Three lower bounds compared for a three-term power-law potential in four dimensions

(a) A particle in four dimensions has H = −∇² + V with V = r² + r/2 − 10/r (ħ²/2m = 1). E₀ is its lowest energy with angular momentum ℓ = 1. Bound E₀ by a solvable potential, by a factorization and by Temple's inequality.
(b) As in (a), with ℓ = 2.

Bounds are rounded outwards (lower ones down, upper ones up), and energy variances are rounded up. Gaps, percentages and ratios of misses come from the rounded numbers as printed.

(a) Writing ψ = rYf(r), with Y a spherical harmonic, makes f a radial function in 6 dimensions, with ∇²f = f″ + 5f′/r and weight r⁵.

The Coulomb potential V₀ = −25/(2r) has levels eₙ = −625/(4(2n + 5)²). Since
  r(V − V₀ − 4) = r³ + r²/2 − 4r + 5/2 = (r − 1)²(r + 5/2) ≥ 0
min–max gives E₀ ≥ −25/4 + 4 = −9/4.

For real W(r), integrating ‖f′ + Wf‖² by parts gives H = A†A + U, with A = d/dr + W and U = V + div W − W², where div W = W′ + 5W/r (it is enough to treat f that vanish near r = 0). As A†A ≥ 0, E₀ ≥ inf U, and a number lies under U if the difference can be written with no negative term. With W = br + a, U = (1 − b²)r² + (1/2 − 2ab)r + 6b − a² + (5a − 10)/r, and inf U is largest near a = 2.00 and b = 0.535. For W = r/2 + 2,
  div W = 3 + 10/r and W² = r²/4 + 2r + 4
  U = 3r²/4 − 3r/2 − 1
  U + 7/4 = 3r²/4 − 3r/2 + 3/4 = (3/4)(r − 1)² ≥ 0
so E₀ ≥ −7/4 = −1.75.

Let E₁ be the next level in this sector. The Coulomb potential V₀ = −15/r has levels eₙ = −225/(2n + 5)². Since
  r(V − V₀ − 49/8) = r³ + r²/2 − 49r/8 + 5 = r(r − 5/4)² + 3(r − 41/32)² + 77/1024 ≥ 0
min–max gives E₁ ≥ −225/49 + 49/8 = 601/392 > 3/2. If E₁ ≥ ρ, then (H − E₀)(H − ρ) ≥ 0, so a state of mean energy η < ρ and variance σ² gives Temple's bounds η − σ²/(ρ − η) ≤ E₀ ≤ η.

For f = φ = e^(−5r/2), (H + 25/4)f = (r² + r/2 + 5/(2r))φ. Averaging over the normalized φ², ⟨rⁿ⁺¹⟩/⟨rⁿ⟩ = (n + 6)/5, so ⟨1/r²⟩ = 5/4, ⟨1/r⟩ = 1, ⟨r⟩ = 6/5, ⟨r²⟩ = 42/25, ⟨r³⟩ = 336/125 and ⟨r⁴⟩ = 3024/625. Then
  (f, (H + 25/4)f) = ⟨r² + r/2 + 5/(2r)⟩ = 42/25 + 3/5 + 5/2 = 239/50
  ‖(H + 25/4)f‖² = ⟨r⁴ + r³ + r²/4 + 5r + 5/2 + 25/(4r²)⟩ = 3024/625 + 336/125 + 21/50 + 6 + 5/2 + 125/16 = 242589/10000
so η = −25/4 + 239/50 = −147/100 and σ² = 242589/10000 − (239/50)² = 2821/2000. Thus E₀ ≥ −147/100 − (2821/2000)/(3/2 + 147/100) = −14441/7425 > −1.945.

So −1.750 ≤ E₀ ≤ −1.470, a gap of 4.1% of the kinetic energy (6.89). Numerically (uncertified) E₀ ≈ −1.6150. On the same scale the lower bounds −2.250, −1.750 and −1.945 miss it by 9.2%, 2.0% and 4.8%, and the upper by 2.1%. Here the factorization comes 0.33/0.135 ≈ 2.4 times closer than Temple's inequality.

(b) Writing ψ = r²Yf(r), with Y a spherical harmonic, makes f a radial function in 8 dimensions, with ∇²f = f″ + 7f′/r and weight r⁷.

The isotonic potential V₀ = r² − 27/(4r²) has levels eₙ = 4n + 5. Since
  r²(V − V₀ + 49/16) = r³/2 + 49r²/16 − 10r + 27/4 = (r − 5/4)²(r/2 + 69/16) + 3/256 ≥ 0
min–max gives E₀ ≥ 5 − 49/16 = 31/16.

For real W(r), integrating ‖f′ + Wf‖² by parts gives H = A†A + U, with A = d/dr + W and U = V + div W − W², where div W = W′ + 7W/r (it is enough to treat f that vanish near r = 0). With W = br + a, U = (1 − b²)r² + (1/2 − 2ab)r + 8b − a² + (7a − 10)/r, and inf U is largest near a = 1.43 and b = 0.714. For W = 7r/10 + 10/7,
  div W = 28/5 + 10/r and W² = 49r²/100 + 2r + 100/49
  U = 51r²/100 − 3r/2 + 872/245
  U − 49/20 = 51r²/100 − 3r/2 + 1087/980 = (51/100)(r − 25/17)² + 26/4165 ≥ 0
so E₀ ≥ 49/20 = 2.45.

With the same comparison to V₀ = r² − 27/(4r²), min–max gives E₁ ≥ 9 − 49/16 = 95/16 > 23/4.

For f = φ = e^(−5r/2), (H + 25/4)f = (r² + r/2 + 15/(2r))φ. Averaging over the normalized φ², ⟨rⁿ⁺¹⟩/⟨rⁿ⟩ = (n + 8)/5, so ⟨1/r²⟩ = 25/42, ⟨1/r⟩ = 5/7, ⟨r⟩ = 8/5, ⟨r²⟩ = 72/25, ⟨r³⟩ = 144/25 and ⟨r⁴⟩ = 1584/125. Then
  (f, (H + 25/4)f) = ⟨r² + r/2 + 15/(2r)⟩ = 72/25 + 4/5 + 75/14 = 3163/350
  ‖(H + 25/4)f‖² = ⟨r⁴ + r³ + r²/4 + 15r + 15/2 + 225/(4r²)⟩ = 1584/125 + 144/25 + 18/25 + 24 + 15/2 + 1875/56 = 588939/7000
so η = −25/4 + 3163/350 = 1951/700 and σ² = 588939/7000 − (3163/350)² < 2.47. Thus E₀ ≥ 1951/700 − 2.47/(23/4 − 1951/700) > 1.95.

So 2.45 ≤ E₀ ≤ 2.79, a gap of 5.2% of the kinetic energy (6.50). Numerically (uncertified) E₀ ≈ 2.560. On the same scale the lower bounds 1.93, 2.45 and 1.95 miss it by 9.7%, 1.7% and 9.4%, and the upper by 3.5%. Here the factorization comes 0.61/0.11 ≈ 5.5 times closer than Temple's inequality.